A massless particle in a power-law potential: local-energy bounds for a nonlocal operator

In the continuum in three dimensions (ħ = c = 1), H = |p| + V(r), where |p| = √(−∇²) and V = √r. Bound the lowest level E for ℓ = 0, ℓ = 1 and ℓ = 3. Gaps are relative to the kinetic energy.

Bounds are rounded outwards (lower ones down, upper ones up). Gaps come from the printed numbers.

Dividing out r^ℓ turns each sector into the radial problem in D = 3 + 2ℓ dimensions. The kernel of |p| is negative off the diagonal, so Barta's inequality survives: E ≥ inf L, with L = V + (|p|ψ)/ψ, for any positive ψ. Take ψ = z^h Q(z), with z = a²/(a² + r²), h = (D + 1)/2 and a polynomial Q. Since z^h is the Poisson kernel, |p| acts on it by a derivative in a, and further derivatives give |p|z^(h+j) = z^h Tⱼ(z)/a, with T₀ = 2hz − 1 and Tⱼ₊₁ = Tⱼ + [Tⱼ/2 − (1 − z)(hTⱼ + zTⱼ′)]/(h + j). For each number of terms, a is chosen anew and linear programs choose Q, which is rounded to integers, and interval arithmetic proves each infimum. The tables show L at a few radii, the Ritz upper bound from the same functions, and the gap between the two bounds.

For ℓ = 0, D = 3, and the recursion starts with T₀ = −1 + 4z, T₁ = −1/4 − 2z + 6z², T₂ = −1/8 − z/2 − 3z² + 8z³ and T₃ = −5/64 − z/4 − 3z²/4 − 4z³ + 10z⁴.
- a = 1.5 and Q = 1 give L = V + (−2 + 8z)/3 ≥ 1.59, tightest at r ≈ 3.0. This ψ has ⟨|p|⟩ = 1 and ⟨V⟩ ≈ 1.08253.
- a = 1.5 and Q = 3 − z give L = V + (−11 + 56z − 24z²)/(6Q) ≥ 1.68, tightest at r ≈ 3.0.
- a = 1.5 and Q = 15 − 24z + 13z² give L = V + (−85 + 812z − 1464z² + 832z³)/(12Q) ≥ 1.924, tightest at r ≈ 0.91 and 3.2.
- a = 1.5 and Q = 15 − 28z + 22z² − 5z³ give L = V + (−663 + 6800z − 14736z² + 12544z³ − 3200z⁴)/(96Q) ≥ 1.938, tightest at r ≈ 0, 1.1 and 3.1.
- a = 1.5 and Q = 199 − 420z + 259z² + 390z³ − 690z⁴ + 305z⁵ give L ≥ 1.969, tightest at r ≈ 1.5 and 2.9.
terms | L(0.3) | L(1) | L(2) | L(4) | L(10) | lower | upper | gap | lower bound's time
1 | 2.445 | 2.179 | 1.708 | 1.662 | 2.554 | 1.59 | 2.0826 | 74% | 4 ms
2 | 2.237 | 2.175 | 1.796 | 1.742 | 2.615 | 1.68 | 2.0038 | 49% | 0.1 s
3 | 2.278 | 1.931 | 1.998 | 1.962 | 2.772 | 1.924 | 1.9912 | 10% | 0.2 s
4 | 2.298 | 1.947 | 1.976 | 1.977 | 2.786 | 1.938 | 1.9911 | 8.0% | 0.2 s
6 | 2.192 | 1.980 | 1.976 | 2.013 | 2.809 | 1.969 | 1.9895 | 3.1% | 0.4 s
With up to eight terms Ritz reaches 1.9885, which leaves a gap of 2.9% of the kinetic energy, itself about 0.663.

For ℓ = 1, D = 5, and the recursion starts with T₀ = −1 + 6z, T₁ = −1/6 − 2z + 8z², T₂ = −1/16 − 3z/8 − 3z² + 10z³ and T₃ = −1/32 − 3z/20 − 3z²/5 − 4z³ + 12z⁴.
- a = 2 and Q = 1 give L = V + (−1 + 6z)/2 ≥ 2.09, tightest at r ≈ 3.9. This ψ has ⟨|p|⟩ = 5/4 and ⟨V⟩ ≈ 1.3125.
- a = 2.5 and Q = 1 + z give L = V + (−7 + 24z + 48z²)/(15Q) ≥ 2.16, tightest at r ≈ 0 and 4.0.
- a = 2.5 and Q = 5 − 9z + 6z² give L = V + (−31 + 366z − 720z² + 480z³)/(20Q) ≥ 2.368, tightest at r ≈ 2.1.
- a = 2.5 and Q = 11 − 6z − 14z² + 15z³ give L = V + (−307 + 2592z − 480z² − 6400z³ + 5760z⁴)/(80Q) ≥ 2.404, tightest at r ≈ 1.8 and 3.9.
- a = 2.5 and Q = 24 + 194z − 923z² + 1670z³ − 1418z⁴ + 472z⁵ give L ≥ 2.4282, tightest at r ≈ 2.4 and 4.3.
terms | L(0.5) | L(1.5) | L(3) | L(6) | L(15) | lower | upper | gap | lower bound's time
1 | 3.031 | 2.645 | 2.155 | 2.249 | 3.425 | 2.09 | 2.5626 | 58% | 5 ms
2 | 2.762 | 2.631 | 2.247 | 2.310 | 3.463 | 2.16 | 2.4408 | 35% | 0.2 s
3 | 2.871 | 2.444 | 2.403 | 2.567 | 3.646 | 2.368 | 2.4398 | 8.8% | 0.2 s
4 | 2.876 | 2.426 | 2.419 | 2.510 | 3.599 | 2.404 | 2.4387 | 4.3% | 0.2 s
6 | 2.7280 | 2.4346 | 2.4323 | 2.4780 | 3.457 | 2.4282 | 2.43714 | 1.1% | 0.3 s
With up to eight terms Ritz reaches 2.43705, which leaves a gap of 1.1% of the kinetic energy, itself about 0.812.

For ℓ = 3, D = 9, and the recursion starts with T₀ = −1 + 10z, T₁ = −1/10 − 2z + 12z², T₂ = −1/40 − z/4 − 3z² + 14z³ and T₃ = −1/112 − z/14 − 3z²/7 − 4z³ + 16z⁴.
- a = 3 and Q = 1 give L = V + (−1 + 10z)/3 ≥ 2.77, tightest at r ≈ 5.5. This ψ has ⟨|p|⟩ = 3/2 and ⟨V⟩ ≈ 1.6615.
- a = 3 and Q = 5 − 13z + 10z² give L = V + (−79 + 1470z − 3720z² + 2800z³)/(60Q) ≥ 2.974, tightest at r ≈ 5.7.
- a = 4 and Q = 1 + 111z − 251z² + 164z³ give L = V + (−2041 − 45070z + 564120z² − 1167600z³ + 734720z⁴)/(1120Q) ≥ 3, tightest at r ≈ 3.0.
- a = 4 and Q = 1 + 1031z − 3968z² + 6794z³ − 5787z⁴ + 2012z⁵ give L ≥ 3.0246, tightest at r ≈ 0, 2.6 and 4.6.
- With two terms the search removed under 15% of the error, so no bound is listed.
terms | L(0.8) | L(2.5) | L(5) | L(10) | L(25) | lower | upper | gap | lower bound's time
1 | 3.67 | 3.22 | 2.79 | 3.10 | 4.71 | 2.77 | 3.162 | 39% | 4 ms
3 | 4.371 | 2.988 | 2.984 | 3.240 | 4.796 | 2.974 | 3.0363 | 6.2% | 0.3 s
4 | 3.650 | 3.034 | 3.021 | 3.138 | 4.301 | 3 | 3.0328 | 3.2% | 0.3 s
6 | 3.535 | 3.0252 | 3.0257 | 3.200 | 4.286 | 3.0246 | 3.03224 | 0.76% | 0.4 s
With up to eight terms Ritz reaches 3.03223, which leaves a gap of 0.76% of the kinetic energy, itself about 1.01.

The step from ℓ = 0 to ℓ = 1 is between 0.439 and 0.469.

Where the rounded working above lands on a short decimal, the bound is taken one unit further out, to allow for the digits not shown.